A gap from dropping squares of the density: one C–N π bond and three lone pairs of the molecule N#COC1C=C1

The molecule C₄H₃NO (SMILES N#COC1C=C1, with its heavy atoms numbered from the left). Bond lengths in Å: N–C2 1.14. We keep 8 electrons in 5 localized RHF/6-31G orbitals, and freeze the other 34. Filled in the mean field: 1 = sp(O), 2 = sp(N), 3 = p(O), 4 = π(N–C2). Empty: 5 = π*(N–C2).
H = Σ h_pq E_pq + ½ Σ (pq|rs) (E_pq E_rs − δ_qr E_ps), where E_pq = a†_p↑ a_q↑ + a†_p↓ a_q↓. It is defined by these rounded integrals, in millihartree, with h_pq = h_qp and (pq|rs) = (qp|rs) = (rs|pq). Any others are small, and are set to zero.
h11 = −3833, h22 = −3081, h33 = −3576, h44 = −3015, h55 = −2738, h12 = −10, h34 = −65, h35 = −143, h45 = −69
(11|11) = 882, (11|22) = 185, (11|33) = 693, (11|44) = 250, (11|55) = 317, (22|22) = 761, (22|33) = 200, (22|44) = 499, (22|55) = 478, (33|33) = 736, (33|44) = 274, (33|55) = 347, (44|44) = 534, (44|55) = 521, (55|55) = 544
(12|12) = 1, (13|13) = 82, (14|14) = 1, (15|15) = 9, (23|23) = 2, (24|24) = 48, (25|25) = 53, (34|34) = 8, (35|35) = 47, (45|45) = 152
(11|12) = −1, (11|34) = 8, (11|35) = 116, (11|45) = −62, (22|34) = −32, (22|35) = −57, (22|45) = 167, (33|12) = 1, (33|34) = 13, (33|35) = 115, (33|45) = −70, (44|12) = 2, (44|34) = −6, (44|35) = −55, (44|45) = 43, (55|12) = 2, (55|34) = 4, (55|35) = −41, (55|45) = 4
(12|45) = −1, (13|14) = −3, (13|15) = 25, (13|23) = 1, (13|25) = 2, (14|15) = −2, (14|24) = 1, (14|25) = −1, (15|25) = 3, (23|24) = −9, (23|25) = −10, (24|25) = 47, (34|35) = −1, (34|45) = −33, (35|45) = −11

The aim is a proved window on the lowest singlet level of one symmetry, with a gap that comes from an operator below H whose levels can be written down. The exact low levels and their states were computed first, by diagonalization. No proof relies on them, but they were used to pose the problem, and help to choose the symmetry, where to start, which bounds to try or keep and when to stop. A ket such as |222ud⟩ is the normalized, spin-adapted configuration with those occupations n1, n2, …, where u and d are single electrons that raise and lower the running spin by ½ (Condon–Shortley phases, creators in orbital order). Numbers are shown rounded, so 0.00 need not be exactly zero, and bounds are rounded outwards. Any number whose inputs aren't all shown comes from unrounded values, and a list of the lowest or largest may stop within a tie.

Setting up
Every term of H conserves the parity of n1 + n2. E₁ ≤ E₂ ≤ … are the levels of H on the 9 singlet configurations of 8 electrons with n1 + n2 even.
Measure energies from ⟨22220|H|22220⟩ = −15977. The mean field of |22220⟩, F_pq = h_pq + Σ_r n_r [(pq|rr) − ½(pr|rq)], has F11 = −779, F22 = −603, F33 = −598, F44 = −492, F55 = 327 and F34 = −94, with the rest at most 7 in size.
The lowest diagonal energies:
  |22220⟩ at 0
  ⟨222ud|H|222ud⟩ = F55 − F44 − (44|55) + 2(45|45) = 327 + 492 − 521 + 2·152 = 602 (π → π*)
  ⟨22u2d|H|22u2d⟩ = F55 − F33 − (33|55) + 2(35|35) = 327 + 598 − 347 + 2·47 = 672 (p(O) → π*)
  ⟨22202|H|22202⟩ = 2F55 − 2F44 + (44|44) + (55|55) − 4(44|55) + 2(45|45) = 2·327 + 2·492 + 534 + 544 − 4·521 + 2·152 = 936 (π² → π*²)
  |22ud2⟩ at 1033, |ud222⟩ at 1238

A trial state for E₁
Let ψ be the normalized lowest state in a trial space of selected configurations, with the mean μ (an upper bound), the residual r = (H − μ)ψ and the variance σ² = |r|². Select |22220⟩. Then μ = 0.0 and σ² = 28500. Adding a configuration f, with residual r and Δ = H_ff − μ, should lower μ by the second-order gain √(Δ²/4 + r²) − Δ/2 ≈ r²/Δ. Each addition cancels its share of σ², but brings new residuals.
Candidates to add:
  |22202⟩: r = 152, Δ = 936, gain 24, share 81%
  |22022⟩: r = 47, Δ = 1836, gain 1.2, share 8%
  |20222⟩ (sp(N)² → π*²): r = 53, Δ = 1359, gain 2.1, share 10%
Add |22202⟩, the best one of these for μ. Then μ = −24.07 and σ² = 5260. Instead, |22022⟩ gives μ = −1.2, σ² = 26300; |20222⟩ gives μ = −2.1, σ² = 25000. If the first level is E and the second is at least β > μ, then ⟨(H − E)(H − β)⟩ ≥ 0 gives Temple's bound E ≥ μ − σ²/(β − μ), whose last term is the loss.

Dropping every square
For any occupations ν, put ρ_pp = n_p − ν_p and, for p < q, ρ_pq = E_pq + E_qp. With a and b running over these pairs, H = c + Σ u_a ρ_a + W, where W = ½ Σ (a|b) ρ_a ρ_b and u_pq = h_pq + Σ_r [ν_r (pq|rr) − ½(pr|rq)]. Any part of W with a positive definite matrix is a sum of squares and can be dropped, as in Onsager's argument.
Take ν from |22220⟩, so that u_pq = F_pq + ½ Σ_r (ν_r − 1)(pr|rq):
  u11 = −779 + ½(882 + 1 + 82 + 1 − 9) = −300.5
  u22 = −603 + ½(1 + 761 + 2 + 48 − 53) = −223.5
  u33 = −598 + ½(82 + 2 + 736 + 8 − 47) = −207.5
  u44 = −492 + ½(1 + 48 + 8 + 534 − 152) = −272.5
  u55 = 327 + ½(9 + 53 + 47 + 152 − 544) = 185.5
  u35 = −2 + ½(25 − 10 + 115 − 33 + 41) = 67
  u45 = 0 + ½(−2 + 47 − 1 + 43 − 4) = 41.5
  u12 = −8, u34 = −91
There W has the mean ½ Σ (pq|pq)⟨ρ_pq²⟩ = 9 + 53 + 47 + 152 = 261, so c = −261. The rounded matrix (a|b) is positive definite, by an exact check, once 0.5 is added to each (pq|pq) with p < q. As ρ_pq² ≤ 4, this shows that W ≥ −½·0.5·4·10 = −10. That leaves the one-electron operator 1737 + Σ u_pq E_pq. Rotating the orbitals within each symmetry to diagonalize u turns its diagonal into −301.3, −222.7, −146.0, −346.6 and 198.1. The lowest fillings in this sector:
  22220, one singlet: 1737 − 2·301.3 − 2·222.7 − 2·146.0 − 2·346.6 = −296.2
  22121, one singlet: −296.2 + 146.0 + 198.1 = 47.9
  22211, one singlet: −296.2 + 346.6 + 198.1 = 248.5
So E₁ ≥ −297 and E₂ ≥ 47. With β = 47, E₁ ≥ −24.07 − 5260/71.1 = −99.

Keeping the Coulomb terms
For a diagonal bound, keep back C = ½κ Σ (pp|qq) ρ_pp ρ_qq − ½η Σ ρ_pp² from W, and borrow ½ε ρ_pq² for each p < q, with ε large enough that the rest is positive definite given Σ ρ_pp = 0. Since ρ_pq is at most m = 2 − |n_p + n_q − 2| in size, H is at least the diagonal B = c + Σ u_pp ρ_pp + C − Σ |u_pq| m − ½ε Σ m². Scan 21 pairs of κ and η. With β for level 2 of B, these rows have the best pair and some others:
  κ = 0 and η = 0: ε = 0.5, β = −137
  κ = 0.5 and η = 0: ε = 57, β = −320
  κ = 0.8 and η = 0: ε = 337.5, β = −2252
  κ = 1 and η = 5: ε = 12872, β = −102534
  κ = 1 and η = 10: ε = 6377.5, β = −50598
  κ = 1 and η = 20: ε = 3130.5, β = −24662
  κ = 1 and η = 40: ε = 1507.5, β = −11758
With κ = 0 and η = 0, an exact check allows ε = 0.5, and B is lowest in this sector for these occupations:
  22220, one singlet: −261 + 0 + 0 − 217 − 4 = −482
  22121, one singlet: −261 + 393 + 0 − 266.5 − 2.5 = −137
  22211, one singlet: −261 + 458 + 0 − 241 − 2.5 = −46.5
So E₁ ≥ −482 and E₂ ≥ −137. With β = −137, which isn't above μ, there's no bound yet.
Keeping squares within bonds was also tried, and gives β = −81 (computed), so it isn't used. Treating the lowest few configurations exactly was also tried, and gives β = 531 in the best try (computed), but the simpler bounds above are kept.

Improving the trial state for E₁
Candidates to add:
  |22u2d⟩: r = −0.156·47 − 0.988·2.8 = −10.1, Δ = 696, gain 0.15, share 2%
  |22ud2⟩ (p(O) π → π*²): r = 0.988·15.6 + 0.156·97.6 = 30.6, Δ = 1057, gain 0.89, share 18%
  |22022⟩ (p(O)² → π*²): r = 0.988·47 − 0.16·8 = 45.2, Δ = 1860, gain 1.1, share 39%
  |20222⟩: r = 0.988·53 − 0.16·48 = 45, Δ = 1383, gain 1.5, share 38%
Add |22ud2⟩, |22022⟩ and |20222⟩, the best three of these for the window. Then μ = −27.66 and σ² = 208. So E₁ ≥ −27.657 − 207.7/74.7 = −30.44.

Result
So E₁ lies in [−30.44, −27.65], a window of 2.79. Diagonalization gives E₁ = −27.941 and E₂ = 532 (computed).
Temple's loss with each β, for the states with σ² = 5260 and 208:
  no squares kept, β = 47: 74 and 2.8
  Coulomb terms, β = −137: no bound
  the exact E₂, β = 532: 9.5 and 0.37

A second case: two C–N π bonds of the molecule N#COC1C=C1 with its N–C2 bond stretched to 1.30 Å

The molecule C₄H₃NO (SMILES N#COC1C=C1, with its heavy atoms numbered from the left), with its N–C2 bond stretched from 1.14 to 1.30 Å. We keep 4 electrons in 4 localized RHF/6-31G orbitals, and freeze the other 38. Filled in the mean field: 1 = π(N–C2), 2 = πz(N–C2). Empty: 3 = π*(N–C2), 4 = πz*(N–C2).
Now H has these integrals:
h11 = −1841, h22 = −1856, h33 = −1522, h44 = −1476, h13 = −123, h24 = −110
(11|11) = 494, (11|22) = 461, (11|33) = 501, (11|44) = 454, (22|22) = 510, (22|33) = 468, (22|44) = 487, (33|33) = 532, (33|44) = 484, (44|44) = 520
(12|12) = 20, (13|13) = 159, (14|14) = 14, (23|23) = 15, (24|24) = 149, (34|34) = 20
(11|13) = 30, (11|24) = 27, (22|13) = 48, (22|24) = 56, (33|13) = 13, (33|24) = 14, (44|13) = −10, (44|24) = −11
(12|14) = 1, (12|23) = 4, (12|34) = 18, (13|24) = 125, (14|23) = 15, (14|34) = −2, (23|34) = 1

The aim is a proved window on the lowest singlet level of one symmetry, with a gap that comes from an operator below H whose levels can be written down. Again the exact levels and states were used to pose the problem, and help to choose the symmetry, where to start, which bounds to try or keep and when to stop.

Setting up
Every term of H conserves the parity of n2 + n4. E₁ ≤ E₂ ≤ … are the levels of H on the 12 singlet configurations of 4 electrons with n2 + n4 even.
Measure energies from ⟨2200|H|2200⟩ = 2h11 + 2h22 + (11|11) + (22|22) + 4(11|22) − 2(12|12) = −2·1841 − 2·1856 + 494 + 510 + 4·461 − 2·20 = −4586. The mean field of |2200⟩ has F11 = −445, F22 = −444, F33 = 242 and F44 = 243, with the rest at most 1 in size.
The lowest diagonal energies:
  |2200⟩ at 0
  ⟨2u0d|H|2u0d⟩ = F44 − F22 − (22|44) + 2(24|24) = 243 + 444 − 487 + 2·149 = 498 (πz → πz*)
  ⟨u2d0|H|u2d0⟩ = F33 − F11 − (11|33) + 2(13|13) = 242 + 445 − 501 + 2·159 = 504 (π → π*)
  |2020⟩ at 572, |0202⟩ at 602

A trial state for E₁
Select |2200⟩. Then μ = 0.0 and σ² = 104000.
Candidates to add:
  |2002⟩ (πz² → πz*²): r = 149, Δ = 754, gain 28, share 21%
  |uudd⟩ (π πz → π* πz*): r = −191, Δ = 874.5, gain 40, share 35%
  |udud⟩: r = −140, Δ = 617.5, gain 30, share 19%
  |0220⟩ (π² → π*²): r = 159, Δ = 714, gain 34, share 24%
Add them all. Then μ = −82.6998 and σ² = 9130.

Dropping every square
Take ν from |2200⟩, so that u_pq = F_pq + ½ Σ_r (ν_r − 1)(pr|rq):
  u11 = −445 + ½(494 + 20 − 159 − 14) = −274.5
  u22 = −444 + ½(20 + 510 − 15 − 149) = −261
  u33 = 242 + ½(159 + 15 − 532 − 20) = 53
  u44 = 243 + ½(14 + 149 − 20 − 520) = 54.5
  u24 = −1 + ½(1 + 56 − 1 + 11) = 32.5
  u13 = 10.5
There W has the mean ½ Σ (pq|pq)⟨ρ_pq²⟩ = 159 + 14 + 15 + 149 = 337, so c = −337. The rounded matrix (a|b) is positive definite, by an exact check, once 1 is added to each (pq|pq) with p < q. As ρ_pq² ≤ 4, this shows that W ≥ −½·1·4·6 = −12. That leaves the one-electron operator 722 + Σ u_pq E_pq. Rotating the orbitals within each symmetry to diagonalize u turns its diagonal into −274.8, −264.3, 53.3 and 57.8. The lowest fillings in this sector:
  2200, one singlet: 722 − 2·274.84 − 2·264.3 = −356.3
  2101, one singlet: −356.3 + 264.3 + 57.8 = −34.2
  1210, one singlet: −356.3 + 274.84 + 53.34 = −28.1
So E₁ ≥ −357 and E₂ ≥ −35. With β = −35, E₁ ≥ −82.6998 − 9130/47.7 = −275.

Keeping squares within bonds
To keep more, split the orbitals into pieces, and keep back from W some squares within single pieces. Borrow ½ε ρ_pq² for each pair across pieces, with ε the least whole number that makes the rest positive definite given Σ ρ_pp = 0. For such a pair u ρ_pq − ½ε ρ_pq² ≥ −(|u| + ε) m, where m can be n_p + n_q, 2 or 4 − n_p − n_q, and we take these for ν_p + ν_q below, at and above 2. What remains is a sum of independent pieces, whose levels add.
The pieces are (1,3) and (2,4). With nothing kept, ε = 1 and level 2 is β = −33, with three electrons in (1,3) and one electron in (2,4). Each round scans a grid of multiples for each square, and a grid of changes to all of them at once. Each row is the best of one scan.
Changing these multiples of squares, with any others as they were (a negative one is borrowed):
  25(ρ13 − 0.1(ρ33 − ρ11))²: ε = 1, β = −7
  25(ρ24 − 0.2(ρ44 − ρ22))²: ε = 1, β = −4
  10(ρ11 + ρ33)²: ε = 1, β = −28
  10(ρ13 − 0.1(ρ33 − ρ11))², 10(ρ24 − 0.2(ρ44 − ρ22))² and 25(ρ11 + ρ33)²: ε = 1, β = 14
Keep 10(ρ13 − 0.1(ρ33 − ρ11))², 10(ρ24 − 0.2(ρ44 − ρ22))² and 25(ρ11 + ρ33)². Level 2 then has three electrons in (1,3) and one electron in (2,4).
Changing these multiples of squares:
  15(ρ13 − 0.1(ρ33 − ρ11))²: ε = 1, β = 20
  15(ρ24 − 0.2(ρ44 − ρ22))²: ε = 1, β = 20
  10(ρ11 + ρ33)²: ε = 1, β = −1
Keep 15(ρ24 − 0.2(ρ44 − ρ22))². Level 2 then has three electrons in (1,3) and one electron in (2,4). Another round finds nothing worth keeping.
Keeping 10(ρ13 − 0.1(ρ33 − ρ11))² + 15(ρ24 − 0.2(ρ44 − ρ22))² + 25(ρ11 + ρ33)², an exact check allows ε = 1. The pairs across pieces take c to −341 and the u_pp to −273.5, −260, 52 and 53.5. Each piece's levels, for 0, 1, 2, … electrons:
  (1,3): 647; 308, 635; singlets 19, 366, 673 and triplet 326; 87, 414; 204
  (2,4): 522; 274, 595; singlets 25, 378, 670 and triplet 316; 68, 389; 109
The lowest sums that can be a singlet:
  nothing excited: −341 + 19 + 24.8 = −297.2
  three electrons in (1,3) and one electron in (2,4): −341 + 87 + 274.3 = 20.3
  one electron in (1,3) and three electrons in (2,4): −341 + 308.5 + 67.8 = 35.3
So E₁ ≥ −298 and E₂ ≥ 20. With β = 20, E₁ ≥ −82.6998 − 9130/103 = −172.
Keeping the Coulomb terms was also tried, and gives β = −102 in the best try (computed), so it isn't used. Treating the lowest few configurations exactly was also tried, and gives β = 245 in the best try (computed), but the simpler bounds above are kept.

Improving the trial state for E₁
Candidates to add:
  |2u0d⟩: r = 0.13406·96.17 + 0.0963·64.9 + 0.1235·45.96 − 0.966·1.414 = 23.45, Δ = 580.7, gain 0.95, share 6%
  |u0d2⟩ (π πz² → π* πz*²): r = 0.134·157 + 0.096·99 + 0.124·57 = 38, Δ = 1376, gain 1.0, share 16%
  |0u2d⟩: r = 0.096·93 + 0.153·38 + 0.124·45.3 = 20.4, Δ = 1330, gain 0.31, share 5%
  |0022⟩ (π² πz² → π*² πz*²): r = −0.153·149 − 0.134·159 − 0.096·191 − 0.124·140 = −80, Δ = 1621, gain 3.9, share 70%
Add |u0d2⟩ and |0022⟩, the best two of these for the window. Then μ = −87.5 and σ² = 873. So E₁ ≥ −87.48 − 873/107.5 = −95.7.

Result
So E₁ lies in [−95.7, −87.4], a window of 8.3. Diagonalization gives E₁ = −88.87 and E₂ = 253 (computed).
Temple's loss with each β, for the states with σ² = 9130 and 873:
  no squares kept, β = −35: 190 and 17
  squares within bonds, β = 20: 89 and 8.1
  the exact E₂, β = 253: 27 and 2.6